A moment hierarchy for spins 1/2 on a polyhedron of 9 triangles, 6 quadrilaterals, 3 pentagons and 1 hexagon

All 19 sites have spin s = 1/2. H = Σ J Sᵢ·Sⱼ over 36 bonds:
J = 1 on the path 1–2–…–19, 1–6, 1–9, 2–9, 3–11, 4–11, 5–7, 7–12, 7–13, 8–13, 8–15, 9–15, 10–15, 10–17, 11–17, 12–17, 13–18, 14–19, 16–19
It has 524,288 states and 6 site symmetries. Enclose its ground-state energy E₀.

Bounds are rounded outwards (lower ones down, upper ones up). Gaps and percentages come from the printed bounds.

Luttinger–Tisza. As a matrix, J + diag(μ) ⪰ 0 for μ = 2 on {1…6}, 1.5 on {7,9,11}, 4 on {8,10,12} and 3 on {13…19}. Then H + ½Σ μSᵢ² is a sum of squares, and E₀ ≥ −½Σ μ s(s+1) = −½(6×2×0.75 + 3×1.5×0.75 + 3×4×0.75 + 7×3×0.75) ≥ −18.563. With s² instead, unentangled states have ⟨H⟩ ≥ −6.188.

Or split H into solvable pieces and their symmetry images, and add up the minima. S(A) sums the spins on the sites A:
  0.5 S₈·S(7,9,13,15) ≥ −0.5×(1/2)×(2 + 1) = −0.75; likewise S₁₀·S(9,11,15,17) and S₁₂·S(7,11,13,17)
  S₁₄·S(13,15,19) ≥ −(1/2)×(3/2 + 1) = −1.25; likewise S₁₆·S(15,17,19) and S₁₈·S(13,17,19)
  0.5 S(1,2,9)² ≥ 0.5×(1/2)×(3/2) = 0.375; likewise S(3,4,11)² and S(5,6,7)²
  0.25 S(7,8,13)² ≥ 0.25×(1/2)×(3/2) = 0.1875; likewise S(7,12,13)², S(8,9,15)², S(9,10,15)², S(10,11,17)² and S(11,12,17)²
  S₁·S₆ ≥ −(1/2)×(1/2 + 1) = −0.75; likewise S₂·S₃ and S₄·S₅
Pairs in several pieces get their full J: 2×0.5 = 1 on 7–8, 7–13, 8–13 (and pairs equivalent by symmetry). Subtract the squares' s(s+1) terms, 9×0.75 = 6.75. So E₀ ≥ −3×0.75 − 3×1.25 + 3×0.375 + 6×0.1875 − 3×0.75 − 6.75 = −12.75. Luttinger–Tisza's optimum would make S₁₄·S(13,15,19) ≈ −2.2, below its minimum.

Singlets on 1–6, 3–11, 4–5, 7–12, 8–9, 10–17, 13–18, 14–19, 15–16 give E₀ ≤ −9×0.75 = −6.75.

Matrix-product states of spin 1/2 keeping 10, 30 and 100 multiplets (1 s) certify E₀ ≤ −10.039, −10.058 and −10.059. From below, minimize ⟨H⟩ over moments that obey ⟨O†O⟩ ≥ 0 for O in a growing span of operators, and two commutator conditions that any ground state meets. Quadratics are Sᵢ·Sⱼ, Sᵢ×Sⱼ and the symmetric traceless tensors SᵢᵃSⱼᵇ. Gaps are relative to the best trial energy, −10.059:
  the identity and the 19 spins, which is Luttinger–Tisza with the best μ (37 moments, <0.1 s): E₀ ≥ −18.563, gap 85%
  + quadratics on the 36 bonds (312 moments, 0.2 s): E₀ ≥ −10.944, gap 8.8%
  + ⟨[H, Sᵢ·Sⱼ×Sₖ]⟩ = 0 on connected sites, where it needs no new moments (312 moments, 0.1 s): E₀ ≥ −10.930, gap 8.7%
  + ⟨[O†, [H, O]]⟩ ≥ 0 on bonds (326 moments, 0.3 s): E₀ ≥ −10.817, gap 7.5%
So −0.5694 ≤ E₀/19 ≤ −0.5294. Entanglement gains at least −6.188 + 10.059 = 3.871, and the enclosure's width, 0.758, is 20% of that.

The quadratics gain 7.619 in reaching −10.944. That bound barely changes without Sᵢ·Sⱼ, falls to −11.878 (12% of the gain lost) without Sᵢ×Sⱼ and barely changes without the tensors.

Uncertified mean ⟨Sᵢ·Sⱼ⟩ in the last relaxation (trial state in brackets), for 48 of the 171 pairs:
  distance 1: −0.220 (−0.340) on 3 pairs like 1–2, −0.529 (−0.541) on 3 pairs like 1–6, −0.218 (−0.065) on 6 pairs like 1–9, −0.355 (−0.369) on 6 pairs like 7–8, 0.077 (0.128) on 3 pairs like 7–13, −0.294 (−0.274) on 6 pairs like 8–13, −0.396 (−0.393) on 6 pairs like 13–14
  distance 2: 0.157 (0.181) on 6 pairs like 1–3
  distance 3: −0.137 (−0.200) on 3 pairs like 1–4
  distance 4: 0.017 (−0.001) on 6 pairs like 1–18
The pieces' gap of 27% arises as the trial state's unrounded correlations give 0.5 S₈·S(7,9,13,15) ≈ −0.64 against −0.75, S₁₄·S(13,15,19) ≈ −1.18 against −1.25, 0.5 S(1,2,9)² ≈ 0.66 against 0.375, 0.25 S(7,8,13)² ≈ 0.30 against 0.1875 and S₁·S₆ ≈ −0.54 against −0.75.

With ⟨H⟩ at most the trial energy, quadratics and commutators certify that in any ground state ⟨Sᵢ·Sⱼ⟩, averaged over the 3 pairs like 7–13, is in [−0.366, 0.25], which leaves its sign open. Likewise S(S+1) ≤ 12.7, so the total spin is at most 5/2.